A one-dimensional cluster ABCD with contact forces

The real line holds one particle A of mass 1, one particle B of mass 2, one particle C of mass 1 and a fixed centre D. H = Σpᵢ²/2mᵢ + Σgᵢⱼδ(xᵢ − xⱼ) over six pairs (ħ = 1), where g(AB) = −2, g(AC) = −2, g(AD) = −4, g(BC) = −1, g(BD) = 0 and g(CD) = −1. Is ABCD stable, and where is the bottom E of its spectrum?

Decimal bounds, including those on the margin of stability, are rounded outwards (lower ones down, upper ones up). Percentages come from the printed bounds.

A pair of reduced mass μ has the cusp exp(−κ|x|), with κ = −μg: κ(AB) = 2 × 2/3 = 4/3, κ(AC) = 2 × 1/2 = 1, κ(AD) = 4 × 1 = 4, κ(BC) = 1 × 2/3 = 2/3, κ(BD) = 0 × 2 = 0 and κ(CD) = 1 × 1 = 1. So AB is bound at −½ × 4/3 × 2 = −4/3, AC is bound at −½ × 1 × 2 = −1, AD is bound at −½ × 4 × 4 = −8, BC is bound at −½ × 2/3 × 1 = −1/3 and CD is bound at −½ × 1 × 1 = −1/2.

Share each particle's kinetic energy equally among its attractive pairs (three for A, two for B, three for C), which then have reduced masses μ(AB) = 12/7, μ(AC) = 3/2, μ(AD) = 3, μ(BC) = 12/7 and μ(CD) = 3. That gives E ≥ −Σμg²/2 = −459/14 ≥ −32.7858.

Barta: E is at least the least Hψ/ψ of any positive ψ. The product ψ of the six cusps cancels every δ, and decays in each gap at the rate a = Σκ of the pairs spanning it. With vᵢ = −∂ᵢ ln ψ/mᵢ, the twelve orderings up to reflection have
ordering | a | v | Hψ/ψ = −Σ½mv² | probability
ABCD | 19/3, 17/3, 5 | −19/3, 1/3, 2/3, 0 | −367/18 | 0.0260
ABDC | 19/3, 17/3, 8/3 | −19/3, 1/3, 0, 8/3 | −427/18 | 0.0488
ACBD | 19/3, 7, 5 | −19/3, −2/3, 1, 0 | −383/18 | 0.0211
ACDB | 19/3, 7, 2 | −19/3, −2/3, 0, 1 | −383/18 | 0.0527
ADBC | 19/3, 10/3, 8/3 | −19/3, 0, 1/3, 8/3 | −427/18 | 0.0830
ADCB | 19/3, 10/3, 2 | −19/3, 0, 4/3, 1 | −395/18 | 0.1107
BACD | 2, 17/3, 5 | −1, −11/3, 2/3, 0 | −143/18 | 0.0825
BADC | 2, 17/3, 8/3 | −1, −11/3, 0, 8/3 | −203/18 | 0.1546
BCAD | 2, 10/3, 5 | −1, −4/3, −5/3, 0 | −59/18 | 0.1402
BDAC | 2, 7, 8/3 | −1, 0, 13/3, 8/3 | −251/18 | 0.1252
CABD | 8/3, 7, 5 | −8/3, −13/3, 1, 0 | −251/18 | 0.0501
CBAD | 8/3, 10/3, 5 | −8/3, −1/3, −5/3, 0 | −91/18 | 0.1051
The least value, in ABDC and ADBC, proves E ≥ −427/18 ≥ −23.7223. The probabilities go as 1/Πa, and averaging with their unrounded values gives E ≤ −1457/108 ≤ −13.4907.

The v need not be a gradient. Squaring ∂ᵢ + mᵢvᵢ proves E ≥ −max Σ½mv² whenever the separation speeds of two neighbours, before and after their exchange, add up to at least −2g: 4 for AB, 4 for AC, 8 for AD, 2 for BC, 0 for BD and 2 for CD. The centre D keeps v = 0. The optimum rounds to this, with v reversed and negated in mirror images.
ordering | v | Σ½mv²
ABCD | −5.54, −0.35, 0.08, 0 | 15.4715
ABDC | −5.11, 0.48, 0, 2.08 | 15.44965
ACBD | −5.36, −0.63, 0.94, 0 | 15.44685
ACDB | −5.38, −0.42, 0, 0.94 | 15.444
ADBC | −4.92, 0, 0.48, 2.47 | 15.38405
ADCB | −4.83, 0, 1.58, 1.59 | 15.44075
BACD | −2.74, −3.93, 0.6, 0 | 15.41005
BADC | −2.2, −3.79, 0, 2.6 | 15.40205
BCAD | −2.63, −2.64, −3.17, 0 | 15.42615
BDAC | −1.14, 0, 4.21, 3.25 | 15.4429
CABD | −3.38, −4.11, 1.14, 0 | 15.45785
CBAD | −3.84, −1.83, −3.08, 0 | 15.4649
In BDAC, for instance, BD has 1.14 − 1.14 = 0 with DBAC, DA has 4.21 + 3.79 = 8 with BADC and AC has −0.96 + 4.96 = 4 with BDCA. Hence E ≥ −15.4715.

For an upper bound, let the rate in a gap depend freely on the two groups that it separates: a = 5.5 for A–BCD, 3.1 for B–ACD, 2.8 for C–ABD, 7 for D–ABC, 6.8 for AB–CD, 7 for AC–BD and 4.7 for AD–BC.
ordering | probability, rounded to sum to 1 | v | Σ½mv² | contacts Σga
ABCD | 0.0319 | −5.5, −0.65, −0.2, 0 | 15.57 | −11 − 6.8 − 7 = −24.8
ABDC | 0.0797 | −5.5, −0.65, 0, 2.8 | 19.47 | −11 − 2.8 = −13.8
ACBD | 0.0309 | −5.5, −1.5, 0, 0 | 16.25 | −11 − 7 = −18
ACDB | 0.0699 | −5.5, −1.5, 0, 1.55 | 18.65 | −11 − 7 = −18
ADBC | 0.1152 | −5.5, 0, 0.95, 2.8 | 19.95 | −22 − 2.8 = −24.8
ADCB | 0.1041 | −5.5, 0, 1.6, 1.55 | 18.81 | −22 − 4.7 − 3.1 = −29.8
BACD | 0.0565 | −1.55, −3.7, −0.2, 0 | 9.268 | −6.2 − 13.6 − 7 = −26.8
BADC | 0.1413 | −1.55, −3.7, 0, 2.8 | 13.17 | −6.2 − 27.2 − 2.8 = −36.2
BCAD | 0.0818 | −1.55, −1.6, −2.3, 0 | 6.328 | −3.1 − 9.4 − 28 = −40.5
BDAC | 0.1373 | −1.55, 0, 4.2, 2.8 | 15.14 | −28 − 5.6 = −33.6
CABD | 0.0608 | −2.8, −4.2, 0, 0 | 12.74 | −5.6 − 14 = −19.6
CBAD | 0.0906 | −2.8, −0.95, −2.3, 0 | 7.468 | −2.8 − 9.4 − 28 = −40.2
The unrounded entries give E ≤ −14.5111, and sums of 3, 8 and 24 such functions give −14.5661, −14.7468 and −14.8260 (0.69 s).

Against E ≤ −14.8260, relative gaps are 121% for shared kinetic energy, 60% for Barta and 4.1% for the unrounded v, whose bound is −15.4318 (20 ms). Uncertified, the optimum's multipliers (and the trial state) give probability 0.143 (0.145) to BDAC, 0.130 (0.145) to BADC and 0.135 (0.121) to ADBC, the trial state's three likeliest orderings, while ⟨δ⟩ is 2.51 (2.19) for AB, 2.08 (1.95) for AC, 4.48 (4.37) for AD, 1.63 (1.63) for BC, 1.91 (2.23) for BD and 2.15 (2.20) for CD.

The same bound on the fragments gives thresholds of at least −11.2358 for B + ACD, at least −10.8188 for C + ABD, −25/3 for AD + BC, at least −3.4579 for D + ABC, −11/6 for AB + CD, at least −1.0503 for A + BCD and −1 for AC + BD. So ABCD is stable, by at least 3.5902, or about 24% of |E|.